Completing the square for a quadratic-plus-quartic potential on the line

(a) A particle on the line has H = −d²/dx² + V with V = 9x⁴ + 2x² (ħ²/2m = 1). E₀ is its lowest energy. Bound E₀ from below by factorizing H, and from above by a trial state.
(b) As in (a), with V = 9x⁴ + 9x².

Bounds are rounded outwards (lower ones down, upper ones up). Gaps, and the percentages by which bounds miss, come from the rounded numbers as printed.

(a) The ground state has no node, so work among even states. By symmetry all formulas are written for x > 0.

For real W(x), integrating ‖ψ′ + Wψ‖² by parts gives H = A†A + U, with A = d/dx + W and U = V + W′ − W² (W(0) = 0 leaves no boundary term). As A†A ≥ 0, E₀ ≥ inf U, and a number lies under U if the difference can be written with no negative term.

With W = ax, U = 9x⁴ + (2 − a²)x² + a, and inf U is largest near a = 2.40. For W = 5x/2,
  W′ = 5/2 and W² = 25x²/4
  U = 9x⁴ − 17x²/4 + 5/2
  U − 1151/576 = 9x⁴ − 17x²/4 + 289/576 = 9(x² − 17/72)² ≥ 0
so E₀ ≥ 1151/576 > 1.9982.

With W = bx² + ax, U = (9 − b²)x⁴ − 2abx³ + (2 − a²)x² + 2bx + a, and inf U is largest near a = 2.33 and b = 0.923. For W = x² + 7x/3,
  W′ = 2x + 7/3 and W² = x⁴ + 14x³/3 + 49x²/9
  U = 8x⁴ − 14x³/3 − 31x²/9 + 2x + 7/3
  U − 37/16 = 8x⁴ − 14x³/3 − 31x²/9 + 2x + 1/48 = x(x − 5/8)²(8x + 16/3) + (7/72)(x − 3/7)² + 1/336 ≥ 0
so E₀ ≥ 37/16 = 2.3125.

Upper bound. The mean energy of any trial state is at least E₀. The state ψ = e^(−ax²/2) has ⟨xⁿ⁺²⟩/⟨xⁿ⟩ = (n + 1)/(2a), and kinetic energy a/2. So ⟨H⟩ = a/2 + 27/(4a²) + 1/a, which has a minimum near a = 3.22, and a = 3 gives E₀ ≤ 3/2 + 3/4 + 1/3 = 31/12 < 2.5834.

A more flexible state does better. Take ψ = (1 + 4x²/3)φ with φ = e^(−5x²/2), so that ψ′/φ = −20x³/3 − 7x/3. Averaging over the normalized φ², ⟨xⁿ⁺²⟩/⟨xⁿ⟩ = (n + 1)/10, so ⟨x²⟩ = 1/10, ⟨x⁴⟩ = 3/100, ⟨x⁶⟩ = 3/200 and ⟨x⁸⟩ = 21/2000. Then
  norm = ⟨16x⁴/9 + 8x²/3 + 1⟩ = 4/75 + 4/15 + 1 = 33/25
  kinetic = ⟨400x⁶/9 + 280x⁴/9 + 49x²/9⟩ = 2/3 + 14/15 + 49/90 = 193/90
  potential = ⟨16x⁸ + 248x⁶/9 + 43x⁴/3 + 2x²⟩ = 21/125 + 31/75 + 43/100 + 1/5 = 1817/1500
and E₀ ≤ (193/90 + 1817/1500)/(33/25) = 15101/5940 < 2.5423.

So 2.3125 ≤ E₀ ≤ 2.5423, a gap of 9.0% of the zero-point energy. Numerically (uncertified) E₀ ≈ 2.53938. On the same scale the lower bounds 1.9982 and 2.3125 miss it by 21% and 8.9%, and the upper bounds 2.5834 and 2.5423 by 1.7% and 0.11%. In the numerical state, and for the last W, ⟨A†A⟩ makes up 4% of E₀ − 37/16 and ⟨U − 37/16⟩ the other 96%.

(b) With W = ax, U = 9x⁴ + (9 − a²)x² + a, and inf U is largest near a = 3.41. For W = 7x/2,
  W′ = 7/2 and W² = 49x²/4
  U = 9x⁴ − 13x²/4 + 7/2
  U − 16/5 = 9x⁴ − 13x²/4 + 3/10 = 9(x² − 13/72)² + 19/2880 ≥ 0
so E₀ ≥ 16/5 = 3.2.

With W = bx² + ax, U = (9 − b²)x⁴ − 2abx³ + (9 − a²)x² + 2bx + a, and inf U is largest near a = 3.39 and b = 0.628. For W = 3x²/4 + 27x/8,
  W′ = 3x/2 + 27/8 and W² = 9x⁴/16 + 81x³/16 + 729x²/64
  U = 135x⁴/16 − 81x³/16 − 153x²/64 + 3x/2 + 27/8
  U − 27/8 = 135x⁴/16 − 81x³/16 − 153x²/64 + 3x/2 = (135/16)x²(x − 1/2)² + (27/8)x(x − 2/3)² ≥ 0
so E₀ ≥ 27/8 = 3.375.

Upper bound. The state ψ = e^(−ax²/2) has ⟨xⁿ⁺²⟩/⟨xⁿ⟩ = (n + 1)/(2a), and kinetic energy a/2. So ⟨H⟩ = a/2 + 27/(4a²) + 9/(2a), which has a minimum near a = 3.97, and a = 4 gives E₀ ≤ 2 + 27/64 + 9/8 = 227/64 < 3.5469.

A more flexible state does better. Take ψ = (1 + 7x²/8)φ with φ = e^(−21x²/8), so that ψ′/φ = −147x³/32 − 7x/2. Averaging over the normalized φ², ⟨xⁿ⁺²⟩/⟨xⁿ⟩ = 2(n + 1)/21, so ⟨x²⟩ = 2/21, ⟨x⁴⟩ = 4/147, ⟨x⁶⟩ = 40/3087 and ⟨x⁸⟩ = 80/9261. Then
  norm = ⟨49x⁴/64 + 7x²/4 + 1⟩ = 1/48 + 1/6 + 1 = 19/16
  kinetic = ⟨21609x⁶/1024 + 1029x⁴/32 + 49x²/4⟩ = 35/128 + 7/8 + 7/6 = 889/384
  potential = ⟨441x⁸/64 + 1449x⁶/64 + 99x⁴/4 + 9x²⟩ = 5/84 + 115/392 + 33/49 + 6/7 = 2215/1176
and E₀ ≤ (889/384 + 2215/1176)/(19/16) = 79001/22344 < 3.5357.

So 3.3750 ≤ E₀ ≤ 3.5357, a gap of 4.5% of the zero-point energy. Numerically (uncertified) E₀ ≈ 3.53434. On the same scale the lower bounds 3.2000 and 3.3750 miss it by 9.5% and 4.5%, and the upper bounds 3.5469 and 3.5357 by 0.36% and 0.038%. In the numerical state, and for the last W, ⟨A†A⟩ makes up 3% of E₀ − 27/8 and ⟨U − 27/8⟩ the other 97%.